Replacing the long-range repulsion in a 12-dot piece of the triangular lattice by a short-range lower bound

The dots, with one orbital each, lie on a triangular grid:

   1
 2   3       4
   5   6   7   8
     9      10
  11  12

The 18 nearest-neighbour bonds are 1–2–3, 5–6–7–8, 11–12, 1–3, 2–5, 3–5, 3–6, 4–7, 4–8, 5–9, 6–9, 7–10, 8–10, 9–11 and 9–12. The Hamiltonian is H = −t Σ hᵢⱼ + U Σ nᵢ↑nᵢ↓ + Σ Vᵢⱼnᵢnⱼ, where hᵢⱼ = Σσ (c†ᵢσ cⱼσ + h.c.) hops along a bond. Here t = 1 and U = 20, so energies are in units of t. The last sum has each pair of dots once. At r spacings apart, Vᵢⱼ is 4/r rounded to 0.01.

E₀ is the lowest energy of this finite extended Hubbard model with four electrons. How much of the repulsion can a short-range model keep, while staying below it as an operator?

Bounds are rounded outwards (lower ones down, upper ones up), and the uniform repulsion W is rounded down. Errors come from the printed numbers.

Up to one-body terms the repulsion is ½Σᵢⱼ Vᵢⱼnᵢnⱼ, with Vᵢᵢ = U. Some of its rows are:
dot 1: 20.00, 4.00, 4.00, 1.51, 2.31, 2.00, 1.51, 1.15, 1.51, 1.11, 1.15, 1.11
dot 2: 4.00, 20.00, 4.00, 1.33, 4.00, 2.31, 1.51, 1.11, 2.00, 1.15, 1.51, 1.33
dot 3: 4.00, 4.00, 20.00, 2.00, 4.00, 4.00, 2.31, 1.51, 2.31, 1.51, 1.51, 1.51
dot 4: 1.51, 1.33, 2.00, 20.00, 1.51, 2.31, 4.00, 4.00, 1.51, 2.31, 1.11, 1.33
dot 5: 2.31, 4.00, 4.00, 1.51, 20.00, 4.00, 2.00, 1.33, 4.00, 1.51, 2.31, 2.00
dot 6: 2.00, 2.31, 4.00, 2.31, 4.00, 20.00, 4.00, 2.00, 4.00, 2.31, 2.00, 2.31

Put xᵢ = nᵢ − ρᵢ, with ρ = (0.54, 0.38, 0.31, 0.23, 0.34, 0.26, 0.2, 0.46, 0.21, 0.19, 0.5, 0.38) rounded from the density of H's numerical ground state, so that Σxᵢ = 0; all eigenvalues below are on such neutral vectors. If V − W is positive semidefinite on them, dropping ½x·(V − W)x can only lower the energy. This is Onsager's argument, and it leaves the repulsion W and a one-body potential. The simpler model's ground state, tried in the full H, also gives an upper bound. A uniform on-site W can be as large as V's least eigenvalue, 14.485, whose charge pattern is (0.13, 0.02, −0.42, 0.13, 0.10, 0.60, −0.44, 0.02, −0.44, 0.12, 0.11, 0.07). With W = 14.48, the dropped term's mean in H's numerical ground state is spread over V's eigenvectors as follows.

eigenvalue v | ⟨x²⟩ along it | ½(v − 14.48)⟨x²⟩
14.485 | 0.2450 | 0.001
14.703 | 0.3168 | 0.035
15.185 | 0.2968 | 0.105
15.681 | 0.2598 | 0.156
15.731 | 0.2979 | 0.186
15.890 | 0.4138 | 0.292
16.941 | 0.2665 | 0.328
17.620 | 0.1951 | 0.306
19.218 | 0.1527 | 0.362
23.453 | 0.0499 | 0.224
25.438 | 0.0430 | 0.236

A small semidefinite program then chooses, for each of two ranges, a W that is positive semidefinite on neutral vectors and makes that mean nearly least, and V − W ⪰ 0 is checked exactly after rounding. The table has each entry where some W isn't 0.

dot or pair | V | W on-site | W up to one bond
1 | 20.00 | 15.30 | 18.59
2 | 20.00 | 15.23 | 17.92
3 | 20.00 | 14.75 | 17.39
4 | 20.00 | 14.78 | 16.59
5 | 20.00 | 14.15 | 15.82
6 | 20.00 | 14.03 | 16.73
7 | 20.00 | 14.81 | 16.65
8 | 20.00 | 15.78 | 17.61
9 | 20.00 | 14.11 | 17.17
10 | 20.00 | 14.02 | 17.23
11 | 20.00 | 16.07 | 18.51
12 | 20.00 | 15.49 | 17.51
1–2 | 4.00 | 0 | 2.38
1–3 | 4.00 | 0 | 2.22
2–3 | 4.00 | 0 | 1.92
2–5 | 4.00 | 0 | 1.05
3–5 | 4.00 | 0 | 1.02
3–6 | 4.00 | 0 | 1.19
4–7 | 4.00 | 0 | 0.94
4–8 | 4.00 | 0 | 1.30
5–6 | 4.00 | 0 | 0.82
5–9 | 4.00 | 0 | 0.98
6–7 | 4.00 | 0 | 1.18
6–9 | 4.00 | 0 | 1.14
7–8 | 4.00 | 0 | 1.40
7–10 | 4.00 | 0 | 1.34
8–10 | 4.00 | 0 | 1.72
9–11 | 4.00 | 0 | 2.09
9–12 | 4.00 | 0 | 1.80
11–12 | 4.00 | 0 | 2.33

Each interacting model's energy is certified by Cholesky factorization in every spin sector, in about 1.9 s. The best determinant found, with Sᶻ = 1, gives 2.766, which is 0.699 above the last row's upper bound. Errors are measured from that bound, as shares of this correlation energy.

W | largest eigenvalue of V − W | dropped term's mean in H's state | Σ⟨nᵢ↑nᵢ↓⟩ in the simpler model | E₀ ≥ | E₀ ≤ | lower bound's error
none (Hartree) | 25.44 | 20.600 | 1.34 | −26.505 | 35.897 | 4088%
uniform on-site | 10.96 | 2.231 | 0.03 | −1.174 | 2.875 | 464%
on-site | 10.56 | 1.619 | 0.03 | −0.561 | 2.906 | 376%
up to one bond | 4.82 | 0.435 | 0.02 | 1.443 | 2.425 | 89%
all of V | 0.00 | 0.000 | 0.02 | 2.066 | 2.067 | –

A lower bound loses the dropped mean plus whatever the simpler model gains by relaxing: in the row “on-site”, 1.619 + 1.009 = 2.628. Cutting V off in the fluctuations x, while keeping the one-body potential, isn't safe. Taking U alone or U and the bonds' Vᵢⱼ as W leaves least eigenvalues of −5.52 and −5.89 in V − W, and gives energies of about 6.412 and 2.169, both above E₀. The uniform model's lowest state is a singlet, while the full model's is a triplet.